Weighted cluster bounds for the ionic Hubbard model on the chain at n = 1

Spin-½ electrons move on an infinite one-dimensional lattice with sites A and B in each cell. Each cell's bonds, with the far end's cell offset in brackets, are A–B, B–A(1). Each site has two bonds.

  H = −Σ_bonds t T_ij + Σ_sites [(U/2) q_i² + ε q_i],

with T_ij = Σ_σ (c†_iσ c_jσ + h.c.) and q_i = n_i − 1. Here t = 1 and U = 6; ε = −1 on A; ε = 1 on B. There is n = 1 electron per site, and e is the ground-state energy per site. How well do clusters of 2 to 8 sites, and stars, bound e from below?

Bounds are rounded outwards (lower ones down, upper ones up), and levels are rounded down unless marked “about”. Unless stated otherwise, gaps and percentages come from the printed numbers.

Single bonds. Sharing each site's terms equally among its bonds writes H as a sum of two-site operators h.
  2 per cell (1 = A, 2 = B): h = −T_12 + 1.5(q_1² + q_2²) − 0.5 q_1 + 0.5 q_2. Its covalent and two ionic singlets form [[0, −√2, −√2], [−√2, 2, 0], [−√2, 0, 4]]. With N = 0 to 4 electrons the lowest levels are 3, 1.5 − 0.5√5 ≥ 0.3819, −1.0514, 1.5 − 0.5√5 ≥ 0.3819 and 3.
A bond holds N = 2 on average, and that level lies on the levels' lower convex hull, so e ≥ −1.0514.

Stars. Give each site its own terms and half of each of its bonds. Its neighbours then enter through a single orbital 2, with hopping ½√(Σt²).
  A: Σt² = 2 × 1², so h = −√0.5 T_12 + 3 q_1² − q_1, with lowest levels 4, 2 − 1.5√2 ≥ −0.1214, −0.6017, 1 − 0.5√6 ≥ −0.2248 and 2 for N = 0 to 4.
  B: Σt² = 2 × 1², so h = −√0.5 T_12 + 3 q_1² + q_1, with lowest levels 2, 1 − 0.5√6 ≥ −0.2248, −0.6017, 2 − 1.5√2 ≥ −0.1214 and 4 for N = 0 to 4.
So e ≥ [−0.6017 − 0.6017]/2 = −0.6017.

Upper bounds come from trial states. Uncorrelated sites, filled at random so as to minimize just the on-site terms, have energy 0. A Hartree–Fock state (local spins up to 0.43, hardly any net spin) gives e ≤ −0.3523. Matrix-product states of bond dimension 16, 40 and 100 give e ≤ −0.4519, −0.4528 and −0.4529. A gap is the distance from a lower bound to −0.4529, relative to the energy 0.4529 gained over the uncorrelated sites.

Anderson's clusters. Averaging a ground state over the lattice's symmetries keeps its energy and gives equivalent terms equal means. So if a cluster operator h has the same total coefficient, for each type of term, as one cell of H − μ Σ q_i, then 2e = ⟨h⟩, which is at least the lowest level λ of h over all sectors of particle number and Sᶻ. Each bound has its own best μ, and a cluster's means refer to a mixture of the lowest states of h with the right density. The table gives the lower bound on e when each total is shared equally, and when the shares are optimized. Sites are named by position, so B1 is site B of cell 1.
row | sites | bonds | largest sector | equal weights | optimized | gap | seconds
(a) | A0 B0 A1 | 2 | 9 | −0.5919 | −0.5919 | 31% | <0.1
(b) | A0 B0 A1 B1 | 3 | 36 | −0.6386 | −0.5339 | 18% | <0.1
(c) | A0 B0 A1 B1 A2 | 4 | 100 | −0.5379 | −0.4854 | 7.2% | 0.1
(d) | A0 B0 A1 B1 A2 B2 | 5 | 400 | −0.5622 | −0.4788 | 5.7% | 0.5
(e) | A0 B0 A1 B1 A2 B2 A3 | 6 | 1225 | −0.5146 | −0.4663 | 3.0% | 0.8
(f) | A0 B0 A1 B1 A2 B2 A3 B3 | 7 | 4900 | −0.5303 | −0.4648 | 2.6% | 26
With equal weights (b), (d) and (f) each lose to some smaller cluster. Optimized, (c) with 5 sites beats every equal-weight row.

Number the sites as listed, from 1. Row (b) has bonds 12 23 34. Its optimized weights, at μ = 0, round to
  h = −0.5 T_12 − T_23 − 0.5 T_34 + 0.21 q_1² + 2.79 q_3² + 2.79 q_2² + 0.21 q_4² − 0.06 q_1 − 0.94 q_3 + 0.94 q_2 + 0.06 q_4.
With 0, 1, 2, … electrons the lowest levels are about 6.00, 1.78, −0.49, −0.83, −1.068, −0.83, −0.49, 1.78, 6.00. The proved minimum gives e ≥ −1.0678/2 = −0.5339.

Row (c) has bonds 12 23 34 45. Its optimized weights, at μ = 0.15, round to
  h = −0.57(T_12 + T_45)/2 − 1.43(T_23 + T_34)/2 + 0.17(q_1² + q_5²)/2 + 2.83 q_3² + 3(q_2² + q_4²)/2 − 0.16(q_1 + q_5)/2 − 0.99 q_3 + 0.85(q_2 + q_4)/2.
The levels are about 6.30, 2.15, 0.40, −0.52, −0.82, −0.971, −0.972, −0.79, 0.54, 2.79, 5.70. The proved minimum gives e ≥ −0.9718/2 = −0.4859. A separate certificate, not shown, has less rounded coefficients, and its own minimum over all particle numbers gives −0.4854.

Row (d) has bonds 12 23 34 45 56. Its optimized weights, at μ = −0.04, round to
  h = −0.16 T_12 − 0.5 T_23 − 0.67 T_34 − 0.5 T_45 − 0.17 T_56 + 0.02 q_1² + 1.98 q_3² + q_5² + 0.99 q_2² + 1.99 q_4² + 0.02 q_6² + 0.01 q_1 − 0.64 q_3 − 0.33 q_5 + 0.35 q_2 + 0.67 q_4 + 0.02 q_6.
The levels are about 5.92, 2.90, 0.98, −0.18, −0.90, −0.927, −0.958, −0.90, −0.84, −0.09, 1.08, 3.03, 6.08. The proved minimum gives e ≥ −0.9576/2 = −0.4788.

Row (e) has bonds 12 23 34 45 56 67. In its certificate, at μ = 0.04, h is the sum over rows of the coefficient times the average of the operators.
operators | equal share | mean at equal shares (uncertified) | optimized coefficient, rounded
T_ij, total −2:
  T_12, T_67 | 1/3 | 1.10 | −0.24
  T_23, T_56 | 1/3 | 0.74 | −0.72
  T_34, T_45 | 1/3 | 0.90 | −1.04
q_i² on A, total 3:
  q_1², q_7² | 1/2 | 0.12 | 0
  q_3², q_5² | 1/2 | 0.17 | 3
q_i² on B, total 3:
  q_2², q_6² | 2/3 | 0.17 | 1.38
  q_4² | 1/3 | 0.17 | 1.62
q_i on A, total −1.04:
  q_1, q_7 | 1/2 | 0.06 | −0.02
  q_3, q_5 | 1/2 | 0.08 | −1.02
q_i on B, total 0.96:
  q_2, q_6 | 2/3 | −0.07 | 0.44
  q_4 | 1/3 | −0.07 | 0.52
The levels are about 6.08, 3.61, 1.43, 0.22, −0.44, −0.86, −0.916, −0.933, −0.934, −0.885, −0.24, 0.65, 1.82, 3.41, 5.92. The proved minimum gives e ≥ −0.9337/2 ≥ −0.4669. A separate certificate with less rounded coefficients gives −0.4663. Equal weights let ⟨T_12⟩ exceed ⟨T_23⟩ by 0.36, and the optimum brings both to about 0.84.

Reweighting (e) gains 0.0483, or 78% of its gap at equal weights. By the unrounded bounds of separate runs, reweighting only T_ij gives 15% of that gain, only q_i² gives 8% and only q_i gives 1%. Reweighting all but T_ij gives 10%, all but q_i² gives 19% and all but q_i gives 73%.

The gap 0.0134 of (e) splits among the terms of H by the difference of their uncertified means:
term | coefficient per site | mean in the bound | in the best trial state | part of the gap
T_ij | −1 | 0.84092 | 0.80686 | 0.03406
q_i² on A | 1.5 | 0.14829 | 0.14120 | −0.01064
q_i² on B | 1.5 | 0.15123 | 0.14121 | −0.01503
q_i on A | −0.5 | 0.07463 | 0.06972 | 0.00246
q_i on B | 0.5 | −0.07463 | −0.06972 | 0.00246
These approximate parts add up to 0.01331.

Result: −0.4648 ≤ e ≤ −0.4529, a gap of 2.6%. The lower bound comes from row (f), by a separate certificate that is not shown. The best mean-field energy found, −0.3523, is too high by 0.1006 to 0.1125.